Stability against breakup of charges (−1, −1, +4, −2) of masses (10, 10, 1, 1)

Four point charges move in continuous three-dimensional space, with H = Σ pᵢ²/2mᵢ + Σᵢ<ⱼ qᵢqⱼ/rᵢⱼ and ħ = 1. Particles 1 to 4 have charges −1, −1, +4, −2 and masses 10, 10, 1, 1. E is the bottom of the spectrum, at zero total momentum, with identical particles symmetric in space. Labels such as 13 name groups of particles. Is there a bound state, and by how much?

All bounds are rounded outwards (lower ones down, upper ones up). Percentages come from the printed numbers and, except the first trial function's, are rounded down.

By the HVZ theorem the continuum starts at the lowest breakup into two fragments. A trial energy proves binding only against lower bounds on those. A fragment with no attraction counts as 0, and a pair with attraction −g/r and ν = 1/mᵢ + 1/mⱼ has −g²/(2ν). Triples are bounded below by a verified local energy (Barta) or by their pairs. Upper bounds come from Gaussians or from their own breakups. Rounded outwards:
13, 23: g = 4, ν = 1.1, energy [−7.2728, −7.2727]
34: g = 8, ν = 2, energy −16
123: [−15.1867, −15.1663], at least 100% below its pair 13
134, 234: [−19.9628, −19.9167], at least 24% below its pair 34

The breakups, up to symmetry, are:
fragments | their charges | energy
134 + 2 | +1, −1 | [−19.9628, −19.9167]
12 + 34 | −2, +2 | −16
123 + 4 | +2, −2 | [−15.1867, −15.1663]
13 + 24 | +3, −3 | [−7.2728, −7.2727]
124 + 3 | −4, +4 | 0
The lowest is 134 + 2. If the lowest breakup has oppositely charged fragments, their 1/r tail binds them. Here every breakup is of that type. So the system is bound whatever a trial function gives.

A first trial function is exp(−Σ aᵢⱼrᵢⱼ²), with a₁₃ = a₂₃ = 1.3, a₃₄ = 4.0 and the rest zero. Its kinetic energy is (3/2)Σaν ≈ (3/2)(2 × 1.3 × 1.1 + 4.0 × 2) ≈ 16.29. Each ⟨1/r⟩ is √(8/(πΩ)), where Ω is the pair's resistance in a network of conductances aᵢⱼ: Ω₁₂ = 1.538, Ω₁₃ = Ω₂₃ = 0.7692, Ω₁₄ = Ω₂₄ = 1.019, Ω₃₄ = 0.2500. The potential energy is 1.287 − 8 × 1.819 + 4 × 1.581 − 8 × 3.192 ≈ −32.48. The total, about −16.19, is 19% short of −19.9628.

Sums of such Gaussians, symmetrized and with every aᵢⱼ locally optimized as a random search adds terms, under a growing cap on their widths, give in ball arithmetic the upper bounds U. Margins are relative, and rounded down.
Gaussians | U | margin below −19.9628 | below −19.9167 (no proof) | seconds
1 | −19.15 | −4.08% | −3.85% | 0.03
3 | −22.07 | 10.5% | 10.8% | 0.1
8 | −22.76 | 14.0% | 14.2% | 0.4
20 | −22.9437 | 14.9% | 15.1% | 1.3
60 | −22.9678 | 15.0% | 15.3% | 3.9
200 | −22.9692 | 15.0% | 15.3% | 15

U first passes −19.9628 with three Gaussians. The system is bound, by at least 3.00. A separate splitting of H into triples gives E ≥ −23.984, so the binding energy is at most 4.07.

In the last trial state (⟨1/r⟩ is rounded so as to raise the energy, and ⟨r⟩ is uncertified):
pairs | qᵢqⱼ | ⟨1/r⟩ | ⟨r⟩ | ⟨r⟩ of the pair alone
12 | +1 | 3.1376 | 0.406 | –
13, 23 | −4 | 3.8265 | 0.384 | 0.413
14, 24 | +2 | 2.4280 | 0.540 | –
34 | −8 | 3.5219 | 0.435 | 0.375